Inner projections for two electrons on a sphere

Two electrons on the surface of a sphere in ℝ³ have H = −½(∇₁² + ∇₂²) + V, with V = 2/r along the chord r, for unit radius. For a radius of 2 bohr the energy is E/4 hartree. E is the third level of symmetry ¹D°, whose states are functions of r times (x₁y₂ − x₂y₁)(z₁ − z₂) + (x₁z₂ − x₂z₁)(y₁ − y₂).

Bounds are rounded outwards (lower ones down, upper ones up). Gaps come from the printed numbers.

Write the state as f(r) times the free state with orbital momenta 1 and 2. On f, H = 4 + K + V, and means ⟨…⟩ have the weight r⁵(4 − r²) on [0, 2]. Here Krᵏ = ¼k(k + 8) rᵏ − k(k + 4) rᵏ⁻², so Kr = −5/r + (9/4)r, Kr² = −12 + 5r², Kr³ = −21r + (33/4)r³ and Kr⁴ = −32r² + 12r⁴. Its levels are 0, 5, 12, 21, 32, … ⟨Krᵏ⟩ = 0 and ⟨r⟩ = 32/21 give ⟨r⁻¹⟩ = 24/35, ⟨r²⟩ = 12/5, ⟨r³⟩ = 128/33, ⟨r⁴⟩ = 32/5, ⟨r⁵⟩ = 1536/143, ⟨r⁶⟩ = 128/7, ⟨r⁷⟩ = 2048/65, ⟨r⁸⟩ = 384/7 and ⟨r⁹⟩ = 8192/85.

Schwarz's inequality gives V ≥ |g⟩⟨g|/⟨g²/V⟩ for any g. Choosing g = (K − ε)f makes this weaker repulsion solvable: it lifts as many of K's levels above ε as the quadratic form G = ⟨fg⟩ + ⟨g²/V⟩ has negative directions. Try f = 1 − r² + (7/32)r⁴, with Kf = 12 − 12r² + (21/8)r⁴ and 1/V = r/2:
⟨f²⟩ = ⟨1 − 2r² + (23/16)r⁴ − (7/16)r⁶ + (49/1024)r⁸⟩ = 1 − 24/5 + 46/5 − 8 + 21/8 = 1/40
⟨rf²⟩ = ⟨r − 2r³ + (23/16)r⁵ − (7/16)r⁷ + (49/1024)r⁹⟩ = 32/21 − 256/33 + 2208/143 − 896/65 + 392/85 = 2888/85085.
So G = (1444/85085)(ε − 12)² − (1/40)(ε − 12), negative from 12.000 to 13.473. Hence E − 4 ≥ 13.473.

At ε = 13.763, one of three levels must be lifted:
f = 1 + 0.1579r − 0.5768r² − 0.7539r³ + 0.4797r⁴
g = −0.7895/r − 6.8414 + 14.0139973r − 10.2959016r² + 4.1562507r³ − 0.8457111r⁴
⟨fg⟩ ≈ −0.06995996
⟨g²/V⟩ ≈ 0.06995399.
G ≈ −0.00000597 < 0, so E − 4 ≥ 13.763. Bazley's projection on 3, 4, 8, 16 and 32 of K's eigenfunctions gives 13.598, 13.722, 13.7619, 13.763847 and 13.7639299.

Building f from the first n of 1, r, r², …, with Rayleigh–Ritz in the same, encloses E − 4. Gaps are relative to V's shift of this level, about 1.76.
n | lower | upper | gap | time
6 | 13.7639323 | 13.7639334 | 6.3×10⁻⁵% | 20 ms
8 | 13.76393326596 | 13.76393326604 | 4.5×10⁻⁹% | 30 ms
So 17.76393326596 ≤ E ≤ 17.76393326604.